Raising a lower bound a few Pauli strings at a time: one C–C σ bond and two lone pairs of the acetaldehyde enolate with its C1–C2 bond stretched to 2.80 Å

The acetaldehyde enolate (C₂H₃O⁻, SMILES C=C[O-], with its heavy atoms numbered from the left), with its C1–C2 bond stretched from 1.35 to 2.80 Å. It lies in the xy plane. We keep 6 electrons in 4 delocalized RHF/cc-pVDZ orbitals, named by their main parts, and freeze the other 18. Filled in the mean field: 1 = σ(C1–C2) + p(O), 2 = σ(C1–C2) − p(O), 3 = pz(C1). Empty: 4 = σ*(C1–C2).

With 3 up and 3 down electrons there are 16 determinants, which fit in 4 qubits. Qubits 1 and 2 say which orbital has no up electron, as 00, 10, 01 or 11 for orbitals 1 to 4, and qubits 3 and 4 say which has no down electron. In Pauli strings, with rounded coefficients in millihartree and without its constant or any very small terms, H is defined as the average of this sum and its image under the exchange of qubits 1 ↔ 3 and 2 ↔ 4:
103 X1 + 121 Z1 − 73 X2 + 589 Z2 + 15 X1X2 + 103 X1Z2 − 15 Y1Y2 + 73 Z1X2 + 67 Z1Z2 + 50 X1X3 + 14 X1Z3 + 10 Z1Z3 − 9 X1X4 + 55 X1Z4 − 3 Z1X4 − 2 Z1Z4 + 19 X2X4 − 82 X2Z4 + 112 Z2Z4 − 21 X1X2X3 − 3 X1X2Z3 + 75 X1Z2X3 + 14 X1Z2Z3 − 19 X1X2X4 + 24 X1X2Z4 − 5 X1Z2X4 + 55 X1Z2Z4 + 32 Y1Y2X3 + 5 Z1X2X3 + 4 Z1Z2X3 + 3 Y1Y2Z3 + 16 Y1Y2X4 − 24 Y1Y2Z4 + 3 Z1X2Z3 − 14 Z1Z2Z3 − 38 Z1X2X4 + 82 Z1X2Z4 − 12 Z1Z2X4 + 40 Z1Z2Z4 + 11 X1X2X3X4 − 32 X1X2X3Z4 − 17 Y1Y2X3X4 + 16 X1X2Z3X4 + 6 X1X2Z3Z4 + 50 X1Z2X3Z4 + 21 Y1Y2X3Z4 + 9 X1Z2Z3X4 + 4 X1Z2Z3Z4 + 11 Y1Y2Y3Y4 − 19 Y1Y2Z3X4 − 6 Y1Y2Z3Z4 + 19 Z1X2Z3X4 + 12 Z1X2Z3Z4 + 11 Z1Z2Z3Z4

E₀ is the lowest eigenvalue of this H. Its energy is linear in the moments, the expectation values of Pauli strings. As H is real, we can take the state to be real, so that strings with an odd number of Y's have moment zero. We also average the state over the exchange, so that a string and its image have the same moment. Minimizing ⟨H⟩ over all values of the moments that meet a chosen set of necessary conditions is a semidefinite program, and gives a lower bound (the moment or sum-of-squares hierarchy, or bootstrap).

The conditions that we impose are:
- Box bounds: every moment is within ±1.
- The square O†O has ⟨O†O⟩ ≥ 0 for every real combination O of the operators in a chosen basis, so that their moment matrix ⟨A†B⟩ is positive semidefinite. The basis can hold 1 and any string on one or two qubits, times i if it has an odd number of Y's. Products follow from X² = Y² = Z² = 1, XY = iZ, YZ = iX and ZX = iY. A moment enters the program when it first appears in H or in a condition, so a larger basis can bring new unknowns. So we test a candidate on the known part of its matrix, leaving out the operators whose products with it are new moments.

This H is small enough to diagonalize, so we do that first. To make a trial state, we take the main kets of the exact lowest state, and optimize and round their amplitudes. This trial state, which we don't normalize, gives an upper bound. Its kets give the qubits in order, with Z = 1 on 0 and Z = −1 on 1.
ψ = 200|1111⟩ − 23|0101⟩ − 17|1010⟩ + 8|1000⟩ + 8|0010⟩ − 6|0000⟩ − 6|1110⟩ − 6|1011⟩ + 3|1100⟩ + 3|0011⟩
Its energy is U ≈ −551.314, and its correlation energy, counted from its first ket, is 13.3. By the gap we mean U minus the lower bound, and by a gain or loss a rise or fall of the lower bound. We also use E₀ to judge our progress and decide when to stop.

We start with these operators in the basis:
Basis: 1, X1, Z1, X2, Z2, X3, Z3, X4, Z4
The bound is then −1417.

At each step we look for single operators or small groups that would rule out the current minimizer, and shortlist them, mainly by cheap estimates that use ψ. We try each candidate by solving again, and keep the one that raises the bound most per operator. Those that we show or work through are picked afterwards: the winner, and a sample that favours large gains and violations. Choices are made before rounding, and ties or very near ties are broken arbitrarily. Gains, losses and computed bounds follow from the rounded gaps, so a very small gain or loss shows as zero. Moments, matrix entries, weights and other diagnostics are each rounded from unrounded values, so they can disagree in the last digits, or show as zero when small. Numbers are computed in floating point unless they are called proved. Proved bounds are rounded outwards, and the windows between them come from the printed numbers, as do percentages. By the minimizer we mean the optimal moments, taken near their analytic centre if they aren't unique.

The dual solution is a certificate: it writes ⟨H⟩ as the bound plus nonnegative terms, such as weighted squares. A term's slack is its value in ψ, so the slacks add up to the gap and show where the bound, or ψ, falls short. In a tight certificate, an operator's square can therefore have a large weight only if the operator nearly annihilates ψ. A certificate's split into squares isn't unique, so squares that we quote in different places can come from different splits. In tables, O combines the new operators, and perhaps some already in the basis, so that its square has a negative average at the minimizer.

Step 1. The gap is 866. We try 51 candidates, and show 6.
The off-diagonal moments that lower the minimizer's energy most, relative to ψ, are ⟨X1Z2X3⟩ = −1 (0.23 in ψ; coefficient 75 in ⟨H⟩, counting every term with this moment), ⟨Z1X2Z4⟩ = −1 (−0.06 in ψ; coefficient 82 in ⟨H⟩), ⟨Z1X2⟩ = −0.80 (0.05 in ψ; coefficient 73 in ⟨H⟩) and ⟨X1Z2⟩ = −0.59 (−0.01 in ψ; coefficient 103 in ⟨H⟩).
add | O | ⟨O†O⟩ | in ψ | gain
X1Z2 | X1Z2 + 0.8 X3 + 0.7 X1 + 0.7 Z4 | −3.4 | 1.4 | 186
Z1X3 | Z2 + 0.9 Z1X3 + 0.9 | −1.8 | 0.88 | 34
X2X3 | X2X3 + 0.9 Z1 − 0.7 X4 − 0.7 Z4 | −3.5 | 1.4 | 51
Z2Z3 | Z2Z3 − 0.9 Z1 + 0.7 X4 + 0.7 Z4 | −3.5 | 1.8 | 147
Z2X4 | Z2X4 + 0.9 X4 − 0.7 Z1 + 0.7 Z3 | −3.5 | 0.05 | 168
X3Z4 | X3Z4 + 0.8 X1 + 0.7 Z2 + 0.7 X3 | −3.4 | 1.4 | 186
We keep X1Z2. To see why X1Z2 and X1 go together, note that X1Z2|1111⟩ = −X1|1111⟩. So this ket of ψ is annihilated by X1Z2 + X1. Its square averages to 0.049 in ψ, against 1.0 for X1Z2 alone. The new certificate has X1Z2 in the square of X1Z2 + 0.7 X1 + 0.46 X3 + 0.33 Z4 + …, with weight 82, and its cross terms with X1Z2 supply all of the coefficient 55 of ⟨X1Z2Z4⟩ in ⟨H⟩.

Step 2. The gap is 680. We try 51 candidates, and show 7.
Terms with most slack, taking at most one from each block: 82(1 + ⟨Z1X2Z4⟩) has 77; the square of X1Z2 + 0.7 X1 + 0.52 X3 + 0.71 + … with weight 43 has 51.
The minimizer has ⟨Y1Y2⟩ = 1 (−0.03 in ψ; coefficient −15 in ⟨H⟩), ⟨Y1Y2Z4⟩ = 1 (0.03 in ψ; coefficient −24 in ⟨H⟩) and ⟨Z2⟩ = −0.86. For O = Z4 − Y1Y2 + 1,
⟨O†O⟩ = 3 − 2⟨Y1Y2Z4⟩ + 2⟨Z2⟩ − 2⟨Y1Y2⟩ = 3.00 − 2.00 − 1.72 − 2.00 = −2.72, against 1.0 in ψ.
Adding Y1Y2 would constrain ⟨Y1Y2X3⟩, ⟨Y1Y2Z4⟩, ⟨Y1Y2⟩, ⟨Y1Y2X4⟩ and ⟨Y1Y2Z3⟩, whose box-bound terms have slack 32 + 23 + 15 + 15 + 3 = 88. It gains 100.
Other candidates:
add | O | ⟨O†O⟩ | in ψ | gain
iZ1Y4 | X4 + 0.8 X2 + 0.6 iZ1Y4 | −0.45 | 0.60 | 18
X2X3 | X2X3 + 0.9 Z1 − 0.9 X4 | −2.1 | 2.4 | 48
X2Z4 | Z1 + X2Z4 + 0.9 X2 | −2.1 | 1.0 | 145
Z2X4 | Z3 + Z2X4 + 0.9 X4 | −2.1 | 1.0 | 145
Y3Y4 | Z2 − Y3Y4 + 1 | −2.7 | 1.0 | 97
Z3Z4 | X1 + X1Z2 + Z3Z4 | −2.7 | 1.1 | 76
We keep X2Z4. Note that X2Z4|1111⟩ = −X2|1111⟩. So this ket of ψ is annihilated by X2Z4 + X2. Its square averages to 0.049 in ψ, against 1.0 for X2Z4 alone. The new certificate has X2Z4 in the square of X2Z4 + 0.95 X2 + 0.78 Z1 − 0.75 Z4 + …, with weight 53, and its cross terms with X2Z4 supply all of the coefficient 82 of ⟨Z1X2Z4⟩ in ⟨H⟩.

Step 3. The gap is 535. We try 50 candidates, and show 9.
Off the diagonal, the energy is lowered most by ⟨X1Z2X3⟩ = −0.78 (0.23 in ψ; coefficient 75 in ⟨H⟩), ⟨Z1X2Z4⟩ = −0.57 (−0.06 in ψ; coefficient 82 in ⟨H⟩) and ⟨X1Z2X3Z4⟩ = −1 (−0.22 in ψ; coefficient 50 in ⟨H⟩).
The minimizer has ⟨Z1X2Z3⟩ = −1 (−0.05 in ψ; coefficient 3 in ⟨H⟩), ⟨Z1X2X4⟩ = 1 (0.17 in ψ; coefficient −38 in ⟨H⟩) and ⟨Z1X4⟩ = 0.29. For O = X2Z3 + 0.8 Z1 − 0.8 X4,
⟨O†O⟩ = 2.28 + 1.6⟨Z1X2Z3⟩ − 1.6⟨Z1X2X4⟩ − 1.28⟨Z1X4⟩ = 2.28 − 1.60 − 1.60 − 0.37 = −1.29, against 1.8 in ψ.
Adding X2Z3 would constrain ⟨Z1X2X4⟩, ⟨X1X2Z3⟩ and ⟨Z1X2Z3⟩, whose box-bound terms have slack 32 + 3 + 3 = 38. It gains 21.
Other candidates:
add | O | ⟨O†O⟩ | in ψ | gain
Z1X2, X3X4, Y3Y4 | X1Z2 − Z1X2 − 0.8 X3X4 + 0.8 Y3Y4 | −5.1 | 4.3 | 228
X1X3 | X1X3 − 0.8 X2 − 0.7 X2Z4 − 0.6 X4 | −3.0 | 1.2 | 86
Z1Z3 | Z1Z3 + 0.8 X2 + 0.7 X2Z4 + 0.6 X4 | −3.0 | 1.2 | 36
Z1Z4 | Z1Z4 + 0.9 Z2 − 0.9 Z3 | −2.3 | 1.1 | 49
Z2X3 | Z1 + Z2X3 + 0.6 X3 + 0.5 | −1.3 | 0.47 | 25
X3Z4 | X1Z2 + X3Z4 + 0.9 X1 | −1.9 | 1.0 | 56
Y3Y4 | Y3Y4 − 0.9 Z2 − 0.9 | −2.1 | 1.0 | 94
Z3X4 | Z3X4 + 0.9 X1 + 0.9 X1Z2 | −2.1 | 1.1 | 42
We keep Y3Y4.

Step 4. The gap is 441. We try 50 candidates, and show 9.
(a) The minimizer has ⟨Z1Z2X3⟩ = −1 (0.00 in ψ; coefficient 4 in ⟨H⟩), ⟨X1Z2Z3Z4⟩ = −1 (0.00 in ψ; coefficient 4 in ⟨H⟩) and ⟨Z2⟩ = −0.72. For O = Z3Z4 + 0.9 X1 + 0.9 X1Z2,
⟨O†O⟩ = 2.62 + 1.8⟨Z1Z2X3⟩ + 1.8⟨X1Z2Z3Z4⟩ + 1.62⟨Z2⟩ = 2.62 − 1.80 − 1.80 − 1.17 = −2.15, against 1.1 in ψ.
Adding Z3Z4 would constrain ⟨Z1Z2Z3⟩, ⟨Z1Z2X3⟩, ⟨X1Z2Z3Z4⟩ and ⟨Z1Z2Z4⟩, whose box-bound terms have slack 28 + 4 + 4 + 1 = 37. It gains 83.
(b) The minimizer has ⟨X1X2X3⟩ = 1 (0.01 in ψ; coefficient −21 in ⟨H⟩), ⟨X1X2X3Z4⟩ = 1 (0.00 in ψ; coefficient −32 in ⟨H⟩) and ⟨X2X4⟩ = −0.47. For O = X1X3 − 0.8 X2 − 0.7 X2Z4 − 0.6 X4,
⟨O†O⟩ = 2.49 − 2.8⟨X1X2X3⟩ − 1.4⟨X1X2X3Z4⟩ + 1.12⟨Z2⟩ + 0.96⟨X2X4⟩ = 2.49 − 2.80 − 1.40 − 0.81 − 0.45 = −2.97, against 1.2 in ψ.
Adding X1X3 would constrain ⟨X1X2X3Z4⟩ and ⟨X1X2X3⟩, whose box-bound terms have slack 32 + 21 = 53. It gains 86.
Gains from other candidates: iX1Y2 → 4; Z1Z2 → 78; Z1Z3 → 37; Z2Z3 → 40; iY2X4 → 22; iX3Y4 → 19; X3Z4 → 59.
We keep X1X3.

Step 5. The gap is 355. We try 50 candidates, and show 7.
Terms with most slack: the square of Z2 + 0.96 Z4 − 0.29 X2Z4 + 1.73 + … with weight 58 has 47; 50(1 + ⟨X1Z2X3Z4⟩) has 39.
(a) The minimizer has ⟨Z1Z3⟩ = −0.30 (0.99 in ψ), ⟨X1Z2X3Z4⟩ = −1 (−0.22 in ψ; coefficient 50 in ⟨H⟩) and ⟨Z1Z2Z4⟩ = −1. For O = Z2Z4 + 0.7 Z1 + 0.7 Z3 + 0.5 X1X3,
⟨O†O⟩ = 2.23 + 2.8⟨Z1Z2Z4⟩ + ⟨X1Z2X3Z4⟩ + 0.98⟨Z1Z3⟩ = 2.23 − 2.80 − 1.00 − 0.29 = −1.86, against 0.28 in ψ.
Adding Z2Z4 would constrain ⟨X1Z2X3Z4⟩ and ⟨Z1Z2Z4⟩, whose box-bound terms have slack 39 + 1 = 40. It gains 83.
(b) The minimizer has ⟨Z1Z2Z3⟩ = 1 (−0.98 in ψ) and ⟨Z2⟩ = −0.74. For O = X1Z2 + 0.8 iY1Z3 + 0.5 X1,
⟨O†O⟩ = 1.89 − 1.6⟨Z1Z2Z3⟩ + ⟨Z2⟩ − 0.8⟨Z1Z3⟩ = 1.89 − 1.60 − 0.74 + 0.24 = −0.21, against 1.7 in ψ.
Adding iY1Z3 would bring in the new moments ⟨Y1Y3⟩ and ⟨X1Y2Y3⟩, and constrain ⟨Z1Z2Z3⟩, whose box-bound term has slack 28. It gains 5.
Gains from other candidates: Z1Z2 → 68; Z1Z3 → 32; X2X4 → 55; iY3Z4 → 3; Z3Z4 → 70.
We keep Z2Z4. Note that Z2Z4|1111⟩ = −Z2|1111⟩. So this ket of ψ is annihilated by Z2Z4 + Z2. Its square averages to 0.049 in ψ, against 1.0 for Z2Z4 alone. The new certificate has Z2Z4 in the square of Z2 + 0.94 Z2Z4 + 0.38 X1X3 + 0.74 + …, with weight 70, and its cross terms with Z2Z4 supply all of the coefficient 50 of ⟨X1Z2X3Z4⟩ in ⟨H⟩.

Step 6. The gap is 272.2. We try 50 candidates, and show 7.
Off the diagonal, the energy is lowered most by ⟨Z1X2Z4⟩ = −0.46 (−0.06 in ψ; coefficient 82 in ⟨H⟩), ⟨Z1X2X4⟩ = 1 (0.17 in ψ; coefficient −38 in ⟨H⟩) and ⟨Y1Y2X3⟩ = −0.74 (0.00 in ψ; coefficient 32 in ⟨H⟩).
add | O | ⟨O†O⟩ | in ψ | gain
X1X2, Z1Z2, Z3X4 | Z1 + Z1Z2 − 0.9 Z3 + 0.9 Z3X4 + 0.7 X1X2 | −7.0 | 2.2 | 131.5
Z1Z2 | Z1 − Z3 + Z1Z2 | −2.6 | 1.0 | 38.6
Z1X3 | X2 + Z1X3 + X2Z4 | −2.9 | 1.1 | 24.8
Z1Z3 | Z1Z3 + 0.9 X2 + 0.8 X2Z4 + 0.5 X4 | −3.3 | 1.1 | 50.9
Z1X4, iZ3Y4 | Z1X4 + iZ3Y4 + 0.9 X4 | −2.2 | 1.3 | 70.1
X3X4 | X3X4 + 0.8 Y3Y4 + 0.7 X1 − 0.7 Z1 | −1.7 | 1.1 | 26.7
Z3X4 | X1 + X1Z2 + Z3X4 | −2.9 | 1.1 | 53.1
We keep Z3X4. Note that Z3X4|1111⟩ = −X4|1111⟩. So this ket of ψ is annihilated by Z3X4 + X4. Its square averages to 0.062 in ψ, against 1.0 for Z3X4 alone. The new certificate has Z3X4 in the square of Z2Z4 + 0.73 Z2 − 0.65 X2Z4 − 0.64 X2 + 0.45 Z3X4 + 0.21 X4 + …, with weight 67, and its cross terms with Z3X4 supply all of the coefficient −38 of ⟨Z1X2X4⟩ in ⟨H⟩.

Step 7. The gap is 219.1. We try 50 candidates, and show 9.
Terms with most slack: 14(1 − ⟨Z1Z2Z3⟩) has 28; 11(1 + ⟨Z1Z2Z3Z4⟩) has 22; the square of Z2 − 0.8 X2Z4 + 0.78 Z2Z4 − 0.73 X2 + … with weight 34 has 19.
(a) The minimizer has ⟨Z1Z2Z3⟩ = 1 (−0.98 in ψ), ⟨Z1⟩ = −0.92 and ⟨Z1Z4⟩ = 0.91. For O = Z1 − Z4 + Z1Z3,
⟨O†O⟩ = 3 − 2⟨Z1Z4⟩ + 2⟨Z1⟩ − 2⟨Z1Z2Z3⟩ = 3.00 − 1.82 − 1.84 − 2.00 = −2.66, against 1.1 in ψ.
Adding Z1Z3 would bring in the new moment ⟨Y1Y3⟩, and constrain ⟨Z1Z2Z3⟩, ⟨Z1Z2Z3Z4⟩ and ⟨Z1X2Z3Z4⟩, whose box-bound terms have slack 28 + 22 + 13 = 63. It gains 50.1.
(b) The minimizer has ⟨X2X4⟩ = −0.369 (−0.16 in ψ; coefficient 19 in ⟨H⟩), ⟨X1X2X3⟩ = −0.16 (0.01 in ψ; coefficient −21 in ⟨H⟩), ⟨Z2⟩ = −0.922 and ⟨X1X2X3Z4⟩ = 0.22. For O = iY4 − 0.9 X4 + 0.4 X2Z4 − 0.2 X1X3,
⟨O†O⟩ = 2.01 + 1.8⟨Z2⟩ + 0.8⟨X2X4⟩ + 0.36⟨X1X2X3⟩ − 0.16⟨X1X2X3Z4⟩ = 2.010 − 1.660 − 0.295 − 0.058 − 0.035 = −0.038, against 0.13 in ψ.
Adding iY4 gains 2.3.
Gains from other candidates: iZ1Y2 → 6.5; Z1Z2 → 46.3; Z1Z2, Z1Z3 and Z3Z4 → 74.9; X1Z3 → 18.2; iY1X4 → 1.1; iZ1Y4 → 21.4; X3X4 → 25.7.
We keep Z1Z3. Note that Z1Z3|1111⟩ = −Z3|1111⟩. So this ket of ψ is annihilated by Z1Z3 + Z3. Its square averages to 0.062 in ψ, against 1.0 for Z1Z3 alone. The new certificate has Z1Z3 in the square of Z1Z3 + 0.71 Z3 + 0.63 Z1 + 0.46 X2Z4 + …, with weight 13, and its cross terms with Z1Z3 supply all of the coefficient 12 of ⟨Z1X2Z3Z4⟩ in ⟨H⟩.

Step 8. The gap is 169.0. We try 50 candidates, and show 9.
(a) The minimizer has ⟨Z1Z2X3⟩ = −1 (0.00 in ψ; coefficient 4 in ⟨H⟩), ⟨Z2⟩ = −0.89 and ⟨X1Z3⟩ = −0.11. For O = X1Z2 − 0.8 iY1X3 + 0.7 X1,
⟨O†O⟩ = 2.13 + 1.6⟨Z1Z2X3⟩ + 1.4⟨Z2⟩ + 1.12⟨X1Z3⟩ = 2.13 − 1.60 − 1.25 − 0.12 = −0.84, against 0.78 in ψ.
Adding iY1X3 would bring in the new moments ⟨Y1X2Y3⟩ and ⟨Z1Y2Y3⟩, and constrain ⟨Z1Z2X3⟩, whose box-bound term has slack 4. It gains 6.5.
(b) The minimizer has ⟨X1X2Z3⟩ = 1 (−0.03 in ψ; coefficient −3 in ⟨H⟩), ⟨X1X2X4⟩ = 1 (0.07 in ψ; coefficient −19 in ⟨H⟩), ⟨Y1Y2X3X4⟩ = 1 (0.08 in ψ; coefficient −17 in ⟨H⟩) and ⟨Z1X2⟩ = 0.08. For O = X1X2 − 0.6 Z3 − 0.6 X4 − 0.6 Y3Y4,
⟨O†O⟩ = 2.08 − 1.2⟨X1X2Z3⟩ − 1.2⟨X1X2X4⟩ − 1.2⟨Y1Y2X3X4⟩ + 0.72⟨Z1X2⟩ = 2.08 − 1.20 − 1.20 − 1.20 + 0.06 = −1.46, against 2.0 in ψ.
Adding X1X2 would constrain ⟨X1X2X4⟩, ⟨Y1Y2X3X4⟩, ⟨X1X2Z3X4⟩ and ⟨X1X2Z3⟩, whose box-bound terms have slack 18 + 16 + 15 + 3 = 52. It gains 30.6.
Gains from other candidates: X1X2, Z1X2 and X3X4 → 75.8; Z1X2 → 24.8; X1Z3 → 13.2; iY2Z3 → 3.6; X2X4 → 29.0; iY2X4 → 11.3; iX3Y4 → 19.4.
We keep X1X2.

Step 9. The gap is 138.4. We try 50 candidates, and show 7.
Terms with most slack: the square of Z2 − 0.95 X2 + 0.84 X1X2 − 0.81 X2Z4 + … with weight 21 has 32; 19(1 − ⟨Y1Y2Z3X4⟩) has 18; 19(1 + ⟨Z1X2Z3X4⟩) has 16.
Off the diagonal, the energy is lowered most by ⟨X1Z2X3Z4⟩ = −0.65 (−0.22 in ψ; coefficient 50 in ⟨H⟩), ⟨Y1Y2X3⟩ = −0.67 (0.00 in ψ; coefficient 32 in ⟨H⟩), ⟨Y1Y2Z3X4⟩ = 1 (0.07 in ψ; coefficient −19 in ⟨H⟩) and ⟨Z1X2Z3X4⟩ = −1 (−0.16 in ψ; coefficient 19 in ⟨H⟩).
add | O | ⟨O†O⟩ | in ψ | gain
Y1Y2, Z1X2, iZ3Y4 | Z3X4 − 0.8 Y1Y2 + 0.8 Z1X2 − 0.8 Y3Y4 − 0.5 iZ3Y4 | −3.3 | 1.7 | 53.8
Z1X2 | Z1X2 + 0.8 Z3X4 − 0.7 Y3Y4 + 0.5 X1X2 | −1.3 | 1.9 | 28.0
X1Z3 | Z4 + X1Z3 + Z2Z4 | −2.8 | 1.1 | 14.5
iY1Z4 | Z1Z3 + 0.9 iY1Z4 + 0.6 Z1 | −0.54 | 1.0 | 5.1
iZ2Y3 | Z1Z3 + 0.9 iZ2Y3 + 0.6 Z3 | −0.54 | 1.0 | 4.4
X2X4 | X2X4 − 0.7 X1 − 0.7 X3 + 0.6 X1X3 | −1.6 | 1.9 | 22.4
Z3Z4 | X1 + X1Z2 + Z3Z4 | −2.8 | 1.1 | 21.8
We keep Z1X2. The new certificate has Z1X2 in the square of Z2Z4 − 0.93 X2Z4 + 0.83 Z2 + 0.64 Z1X2 − 0.52 Y3Y4 + …, with weight 28, and its cross terms with Z1X2 supply all of the coefficient −19 of ⟨Y1Y2Z3X4⟩ in ⟨H⟩.

Step 10. The gap is 110.4. We try 50 candidates, and show 10.
(a) The minimizer has ⟨Z1Z2X3⟩ = −1 (0.00 in ψ; coefficient 4 in ⟨H⟩), ⟨Y1Y2Z3Z4⟩ = 1 (−0.03 in ψ; coefficient −6 in ⟨H⟩), ⟨Z2⟩ = −0.92, ⟨X1Z3⟩ = −0.32 and ⟨Y1Y2Z3⟩ = −0.01. For O = Z1Z2 + 0.7 X3 + 0.6 Z1 − 0.6 Y3Y4,
⟨O†O⟩ = 2.21 + 1.4⟨Z1Z2X3⟩ + 1.2⟨Z2⟩ − 1.2⟨Y1Y2Z3Z4⟩ + 0.84⟨X1Z3⟩ − 0.72⟨Y1Y2Z3⟩ = 2.21 − 1.40 − 1.10 − 1.20 − 0.27 + 0.01 = −1.75, against 1.1 in ψ.
Adding Z1Z2 gains 20.8.
(b) The minimizer has ⟨X1Z2Z3Z4⟩ = −1 (0.00 in ψ; coefficient 4 in ⟨H⟩). For O = X1 + X1Z2 + Z3Z4,
⟨O†O⟩ = 3 + 2⟨Z2⟩ + 2⟨Z1Z2X3⟩ + 2⟨X1Z2Z3Z4⟩ = 3.00 − 1.84 − 2.00 − 2.00 = −2.84, against 1.1 in ψ.
Adding Z3Z4 gains 22.7.
Gains from other candidates: X1Z3 → 16.1; X1X4 → 15.0; X1Z4 → 8.0; X2X4 → 17.4; iZ2Y4 → 4.0; X3X4 → 17.2; iX3Y4 → 14.2; iY3Z4 → 4.2.
We keep Z3Z4. The new certificate has Z3Z4 in the square of Z4 + 0.74 Z3Z4 + 0.54 Z3 + 0.65 + …, with weight 29.

Steps 11 to 25, showing only what we keep:
step | gap | add | O | ⟨O†O⟩ | in ψ | gain
11 | 87.7 | X2X4 | X2X4 + 0.7 X1X3 − 0.6 X1 − 0.6 X3 | −1.5 | 1.9 | 21.1
12 | 66.6 | iY3X4 | Y3Y4 + 0.8 iY3X4 − 0.5 X1X2 + 0.4 X1 | −0.48 | 0.44 | 14.1
13 | 52.5 | Y1Y2 | Y1Y2 − 0.9 Z3Z4 − 0.6 Z3 + 0.6 Y3Y4 | −1.5 | 1.5 | 15.0
14 | 37.5 | Z2X4 | X2 + X4 + X2Z4 + Z2X4 | −0.41 | 0.10 | 9.4
15 | 28.07 | iX1Y3 | X1X3 − 0.9 iX1Y3 + 0.9 Z2Z4 + 0.8 Z1 | −0.37 | 0.057 | 7.24
16 | 20.83 | iZ3Y4 | Z3X4 − 0.8 iZ3Y4 + 0.4 X1X2 + 0.4 Z1X2 | −0.24 | 0.20 | 8.12
17 | 12.71 | X3Z4 | X1 + X3 + X1Z2 + X3Z4 − 0.3 X2X4 | −0.24 | 0.17 | 3.82
18 | 8.89 | Z2Z3 | X4 + Z2X4 + 0.8 Z3 + 0.8 Z2Z3 + 0.2 Y1Y2 − 0.2 Z1X2 | −0.062 | 0.045 | 2.82
19 | 6.07 | X3X4, iX3Y4 | X3X4 − iX3Y4 − 0.9 iY3X4 − 0.9 Y3Y4 + 0.4 X1X2 + 0.3 Z1X2 | −0.091 | 0.11 | 3.97
20 | 2.100 | Z1Z2 | Z1 + Z1Z2 + 0.8 X3X4 − 0.8 iX3Y4 − 0.2 X2X4 + 0.1 X2Z4 | −0.053 | 0.045 | 0.978
21 | 1.122 | iY4 | (no short one found with round coefficients and a sizeable violation) | – | – | 0.368
22 | 0.754 | X1Z4 | X1Z2 − X1Z4 − Z2Z4 − 0.47 X1X3 + 0.44 iX1Y3 + 0.9 | −0.0069 | 0.012 | 0.314
23 | 0.440 | iX2Y4 | (no short one found with round coefficients and a sizeable violation) | – | – | 0.161
24 | 0.279 | iZ2Y4 | (no short one found with round coefficients and a sizeable violation) | – | – | 0.223
25 | 0.056 | iY2X3 | (no short one found with round coefficients and a sizeable violation) | – | – | 0.046

With 26 operators added, the bound is −551.324 and the gap is 0.010. We stop here, because little is left to gain in this way.

Putting every allowed operator into the basis would leave a gap of 0.007.

To see which of the first 18 choices still matter, we take each out of the final basis in turn:
operators | gain when added | loss if removed now
X1Z2 | 186 | 0.597
X2Z4 | 145 | 0.001
Y3Y4 | 94 | 11.47
X1X3 | 86 | 2.164
Z2Z4 | 83 | 0.333
Z3X4 | 53.1 | 0.049
Z1Z3 | 50.1 | 7.84
X1X2 | 30.6 | 0.112
Z1X2 | 28.0 | 1.989
Z3Z4 | 22.7 | 0.052
X2X4 | 21.1 | 0.379
iY3X4 | 14.1 | 3.40
Y1Y2 | 15.0 | 10.73
Z2X4 | 9.4 | 0.943
iX1Y3 | 7.24 | 2.769
iZ3Y4 | 8.12 | 0.016
X3Z4 | 3.82 | 1.189
Z2Z3 | 2.82 | 0.210

The sum-of-squares certificate for the conditions that we chose, rounded to rational numbers and verified in exact arithmetic, proves E₀ ≥ −551.324. These are some of its main squares:
weight | operator | slack
54 | iY3X4 + 0.98 Y3Y4 + 0.6 X4 + 0.59 Z2X4 + … | 0.003
27 | Z2Z4 + 0.84 X1 + 0.68 Z4 + 0.64 + … | 0.003
17 | Z2Z3 + 0.86 Z4 + 0.76 Z1Z2 + 0.72 + … | 0.002
11 | X2X4 − 0.77 iX2Y4 − 0.67 Z3Z4 + 0.69 + … | 0.001
7.1 | iZ2Y4 + 0.85 iY4 + 0.74 Z2 + 0.71 Z3Z4 + … | 0.001
3.0 | X1Z2 + 0.95 Z3X4 − 0.82 iZ3Y4 + 0.81 + … | 0.0003

With the trial state, we have proved −551.324 ≤ E₀ ≤ −551.313, a window of 0.011, or 0.083% of ψ's correlation energy. Our earlier diagonalization gave E₀ ≈ −551.321, so the lower bound is off by 0.003 and the upper by 0.008.